Two-electron density-matrix bounds for H₂CGeH with its H1–C–Ge–H3 dihedral at 120°, (7e, 7o)

The model geometry is C1, with these bond lengths in Å: Ge–C 1.90; C–H1 1.09; C–H2 1.09; Ge–H3 1.59. Angles: H1–C–Ge 121°, H2–C–Ge 123°, H3–Ge–C 97°. Dihedrals: H1–C–Ge–H3 42°, H2–C–Ge–H3 −156°. From there the two halves turn rigidly about Ge–C, until the dihedral H1–C–Ge–H3 is 120°. H is the Coulomb Hamiltonian of 7 electrons in the 7 natural orbitals of a doublet CASSCF/cc-pVDZ solution, with 17 inner orbitals kept full. This finite model is defined by its integrals in double precision, and its lower bounds say nothing about the continuum.

Orbitals (main atomic weights):
1: σ(Ge–C, Ge–H3); Ge 4s 39%, C 2p 27%, H3 1s 13%
2: σ(Ge–C, Ge–H3); Ge 4p 36%, H3 1s 36%
3: on Ge; Ge 4p 47%, Ge 4s 37%
4: nonbonding; C 2p 72%, Ge 4p 17%
5: on Ge; Ge 4p 80%, C 2p 13%
6: σ*(Ge–H3); Ge 4p 56%, H3 1s 32%
7: σ*(Ge–C); Ge 4p 40%, C 2p 16%, Ge 4s 16%

The determinant Φ with occupations |2221000⟩ and unpaired spins up lies at −2114.8423 hartree. E is H's lowest doublet eigenvalue, in millihartree (mEh) from there, and −E will be called the correlation energy. How closely does each positivity condition bound E, and what does it forbid?

Energy bounds are rounded outwards (lower ones down, upper ones up). The gaps and percentages that follow come from the printed numbers, and are rounded down where marked ≥.

⟨H⟩ is linear in the one- and two-electron density matrices (the moments), so its minimum under conditions that every state obeys is a lower bound, here certified in interval arithmetic. The minimizing moments are called the optimum. With annihilators a, occupations n = a†a and their total N, ⟨B†B⟩ ≥ 0 for any linear combination B of monomials aa (D), a†a† (Q) or a†a (G). For aaa (T1) or a†aa (T2), the three-electron terms cancel in ⟨B†B + BB†⟩ ≥ 0. With S_z = S = 1/2, the sum rules are ⟨X(N↑ − 4)⟩ = ⟨X(N↓ − 3)⟩ = ⟨XS₊⟩ = 0 for X = 1 or a†a. They fix 6 ↑↑, 12 ↑↓ and 3 ↓↓ electron pairs, and 3, 12 and 6 hole pairs. The 1,743 distinct moments fill blocks of these sizes.
operators | size
D, Q, ΔS_z = 0 | 49
D, Q, ΔS_z = ±1 | 21
G, ΔS_z = 0 | 98
G, ΔS_z = ±1 | 49
T1, ΔS_z = ±1/2 | 147
T1, ΔS_z = ±3/2 | 35
T2, ΔS_z = ±1/2 | 490
T2, ΔS_z = ±3/2 | 147

H couples Φ by V = 54 mEh to a function with occupations |2211100⟩ that lies Δ = 225 above it, so those two alone reach about Δ/2 − √(V² + Δ²/4) = −12. Full CI (784 doublet functions) gives a state Ψ with the leading weights |2221000⟩ 0.900, |2211100⟩ 0.042, |2201200⟩ 0.021, |2021020⟩ 0.0042, |1121011⟩ 0.0027, |0221002⟩ 0.0019 and occupations 1.983, 1.967, 1.897, 1.000, 0.099, 0.028, 0.026. Ψ proves E ≤ −64.642 and is numerically exact, so a lower bound's gap to that is its own slack. Among cheaper upper bounds, CISD (169 functions) gives −61.0, CISDT (465 functions) gives −63.26 and CISDTQ (705 functions) gives −64.602, with excitations counted by orbital occupations.

In the ladder, Pauli caps each spin orbital at one electron. An eigenvalue is the least value of a condition's mean square over B with coefficients of norm 1, and the last column has those below −10⁻⁵ of the next two conditions, at each optimum.
conditions | E ≥ | gap | gap over −E | seconds | eigenvalues
D | −2722 | 2657.358 | 4111% | 1.9 | Q −2.5, G −8.8
D+Pauli | −1962 | 1897.358 | 2935% | 1.8 | Q −1.0, G −4.6
DQ | −241.0 | 176.358 | 273% | 1.9 | G −0.60, T1 −0.30
DG | −80.92 | 16.278 | 25% | 4.0 | Q −0.031, T1 −0.029
DQG | −75.78 | 11.138 | 17% | 3.5 | T1 −0.010, T2 −0.015
DQG+T1 | −67.97 | 3.328 | 5.1% | 7.4 | T2 −0.0035
DQG+T2 | −64.907 | 0.265 | 0.41% | 41 | T1 −0.00005
DQG+T1+T2 | −64.906 | 0.264 | 0.41% | 36 | –

D alone lets orbital 2 [σ(Ge–C, Ge–H3)] hold 3.35 electrons, and Pauli closes 29% of the D gap.

The D+Pauli optimum violates Q, for example on orbitals 2 [σ(Ge–C, Ge–H3)] and 3 [on Ge]. For B = a†₂↑a†₃↑, B†B = (1−n₂↑)(1−n₃↑) = 1 − n₂↑ − n₃↑ + n₂↑n₃↑ has the mean 0.001 in Ψ, but −0.786 in that optimum. In all, Q closes 91% of the D+Pauli gap. Imposing this inequality alone gives E ≥ −1924, or 2.2% of the gain from Q. All of Q on these 2 orbitals gives E ≥ −1860, or 5.9% of that gain.

The DQ optimum violates G, for example on orbitals 4 [nonbonding] and 5 [on Ge]. Take B₁ = a†₅↑a₅↓ and B₂ = a†₄↑a₅↓.
rounded mean of | Ψ | DQ
B₁†B₁ = (1−n₅↑)n₅↓ = n₅↓ − n₅↑n₅↓ | 0.008 | 0.022
B₂†B₂ = (1−n₄↑)n₅↓ = n₅↓ − n₄↑n₅↓ | 0.001 | 0.018
B₁†B₂ = −n₅↓a†₄↑a₅↑ | 0.000 | 0.094
In the last column the cross term's size exceeds the Cauchy–Schwarz limit √(0.022×0.018) = 0.020. For B = B₁ − B₂, ⟨B†B⟩ = 0.022 + 0.018 − 2×0.094 = −0.148, against 0.009 in Ψ. In all, G closes 94% of the DQ gap. Imposing this 2×2 block alone gives E ≥ −239.9, or 0.7% of the gain from G. All of G on these 2 orbitals gives E ≥ −239.4, or 1.0% of that gain.

The DG optimum violates Q, for example on orbitals 2 [σ(Ge–C, Ge–H3)], 3, 5 [on Ge] and 6 [σ*(Ge–H3)]. Take B₁ = a†₆↑a†₆↓, B₂ = a†₅↑a†₅↓, B₃ = a†₃↑a†₃↓ and B₄ = a†₂↑a†₂↓.
rounded mean of | Ψ | DG
B₁†B₁ = (1−n₆↑)(1−n₆↓) = 1 − n₆↑ − n₆↓ + n₆↑n₆↓ | 0.980 | 0.976
B₂†B₂ = (1−n₅↑)(1−n₅↓) = 1 − n₅↑ − n₅↓ + n₅↑n₅↓ | 0.926 | 0.906
B₃†B₃ = (1−n₃↑)(1−n₃↓) = 1 − n₃↑ − n₃↓ + n₃↑n₃↓ | 0.025 | 0.027
B₄†B₄ = (1−n₂↑)(1−n₂↓) = 1 − n₂↑ − n₂↓ + n₂↑n₂↓ | 0.009 | 0.013
B₁†B₂ = a₆↓a₆↑a†₅↑a†₅↓ = a†₅↑a†₅↓a₆↓a₆↑ | 0.006 | 0.016
B₁†B₃ = a₆↓a₆↑a†₃↑a†₃↓ = a†₃↑a†₃↓a₆↓a₆↑ | −0.036 | −0.070
B₁†B₄ = a₆↓a₆↑a†₂↑a†₂↓ = a†₂↑a†₂↓a₆↓a₆↑ | −0.068 | −0.081
B₂†B₃ = a₅↓a₅↑a†₃↑a†₃↓ = a†₃↑a†₃↓a₅↓a₅↑ | −0.142 | −0.149
B₂†B₄ = a₅↓a₅↑a†₂↑a†₂↓ = a†₂↑a†₂↓a₅↓a₅↑ | −0.009 | −0.029
B₃†B₄ = a₃↓a₃↑a†₂↑a†₂↓ = a†₂↑a†₂↓a₃↓a₃↑ | 0.004 | −0.004
For B = B₁ + B₂ + 5B₃ + 4B₄, the last column gives ⟨B†B⟩ = 0.976 + 0.906 + 25×0.027 + 16×0.013 + 2×0.016 − 10×0.070 − 8×0.081 − 10×0.149 − 8×0.029 − 40×0.004 = −0.433, against 0.451 in Ψ. In all, Q closes 32% of the DG gap. Imposing this 4×4 block alone gives E ≥ −80.66, or 5.1% of the gain from Q. All of Q on these 4 orbitals gives E ≥ −80.57, or 6.8% of that gain.

The DQG optimum violates T1, for example on orbitals 1 [σ(Ge–C, Ge–H3)], 4 [nonbonding], 5 [on Ge] and 7 [σ*(Ge–C)]. Take B₁ = a₇↓a₄↓a₁↓ and B₂ = a₇↓a₅↓a₁↓ (braces are anticommutators).
rounded mean of | Ψ | DQG
{B₁†, B₁} = n₁↓n₄↓n₇↓ + (1−n₁↓)(1−n₄↓)(1−n₇↓) = 1 − n₁↓ − n₄↓ − n₇↓ + n₁↓n₄↓ + n₁↓n₇↓ + n₄↓n₇↓ | 0.0038 | 0.0027
{B₂†, B₂} = n₁↓n₅↓n₇↓ + (1−n₁↓)(1−n₅↓)(1−n₇↓) | 0.0032 | 0.0000
{B₁†, B₂} = [n₁↓n₇↓ − (1−n₁↓)(1−n₇↓)]a†₄↓a₅↓ = −(1 − n₁↓ − n₇↓)a†₄↓a₅↓ | −0.0004 | −0.0035
In the last column B₂ has a mean square of about zero, which by Cauchy–Schwarz leaves no room for such a cross term. For B = B₁ + B₂, ⟨B†B + BB†⟩ = 0.0027 + 0.0000 − 2×0.0035 = −0.0043, against 0.0062 in Ψ. In all, T1 closes 70% of the DQG gap. Imposing this 2×2 block alone gives E ≥ −75.76, or 0.3% of the gain from T1. All of T1 on these 4 orbitals gives E ≥ −75.70, or 1.0% of that gain.

The DQG optimum violates T2, for example on orbitals 2 [σ(Ge–C, Ge–H3)], 5 [on Ge] and 6 [σ*(Ge–H3)]. Take B₁ = a†₆↓a₅↑a₂↓ and B₂ = a†₅↓a₆↑a₂↓.
rounded mean of | Ψ | DQG
{B₁†, B₁} = n₂↓n₅↑(1−n₆↓) + (1−n₂↓)(1−n₅↑)n₆↓ = n₆↓ + n₂↓n₅↑ − n₂↓n₆↓ − n₅↑n₆↓ | 0.0698 | 0.0854
{B₂†, B₂} = n₂↓(1−n₅↓)n₆↑ + (1−n₂↓)n₅↓(1−n₆↑) | 0.0060 | 0.0001
{B₁†, B₂} = −[n₂↓ + (1−n₂↓)]a†₅↑a†₅↓a₆↓a₆↑ = −a†₅↑a†₅↓a₆↓a₆↑ | −0.0058 | −0.0100
In the last column the cross term's size exceeds the Cauchy–Schwarz limit √(0.0854×0.0001) = 0.0029. For B = B₁ + 6B₂, ⟨B†B + BB†⟩ = 0.0854 + 36×0.0001 − 12×0.0100 = −0.0310, against 0.2162 in Ψ. In all, T2 closes 98% of the DQG gap. Imposing this 2×2 block alone gains next to nothing. All of T2 on these 3 orbitals gains next to nothing.

T2 closes 92% of the DQG+T1 gap. Its eigenvalue −0.0035 at that optimum belongs to B = 0.27 n₇↓a₁↓ + 0.24 a†₁↑a₂↓a₂↑ + 0.23 n₇↑a₁↓ − 0.18 a†₇↓a₆↓a₂↓ − 0.17 a†₇↑a₆↑a₂↓ + …

The optima's moments, here and above, are uncertified. In this selection, n with no arrow counts both spins, and S is an orbital's spin.
rounded mean of | Ψ | DQG+T1+T2 | DQG+T1 | DQG | DQ
n₁ | 1.983 | 1.982 | 1.981 | 1.975 | 1.828
n₂ | 1.967 | 1.967 | 1.961 | 1.960 | 1.735
n₃ | 1.897 | 1.895 | 1.885 | 1.870 | 1.515
n₄ | 1.000 | 1.001 | 1.003 | 1.002 | 1.107
n₅ | 0.099 | 0.100 | 0.111 | 0.126 | 0.501
n₆ | 0.028 | 0.029 | 0.031 | 0.037 | 0.136
n₇ | 0.026 | 0.026 | 0.028 | 0.031 | 0.178
a†₅↑a†₅↓a₃↓a₃↑ | −0.142 | −0.142 | −0.141 | −0.142 | −0.130
a†₆↑a†₆↓a₂↓a₂↑ | −0.068 | −0.068 | −0.070 | −0.077 | −0.126
a†₇↑a†₇↓a₁↓a₁↑ | −0.046 | −0.047 | −0.054 | −0.076 | −0.121
S₃·S₄ | −0.022 | −0.022 | −0.024 | −0.028 | −0.063
S₃·S₅ | 0.010 | 0.010 | 0.011 | 0.012 | 0.044

So −64.906 ≤ E ≤ −64.642. CISD provably holds at least 61.0/75.78 ≥ 80.4% of the correlation energy by DQG, and 61.0/64.906 ≥ 93.9% by DQG+T1+T2.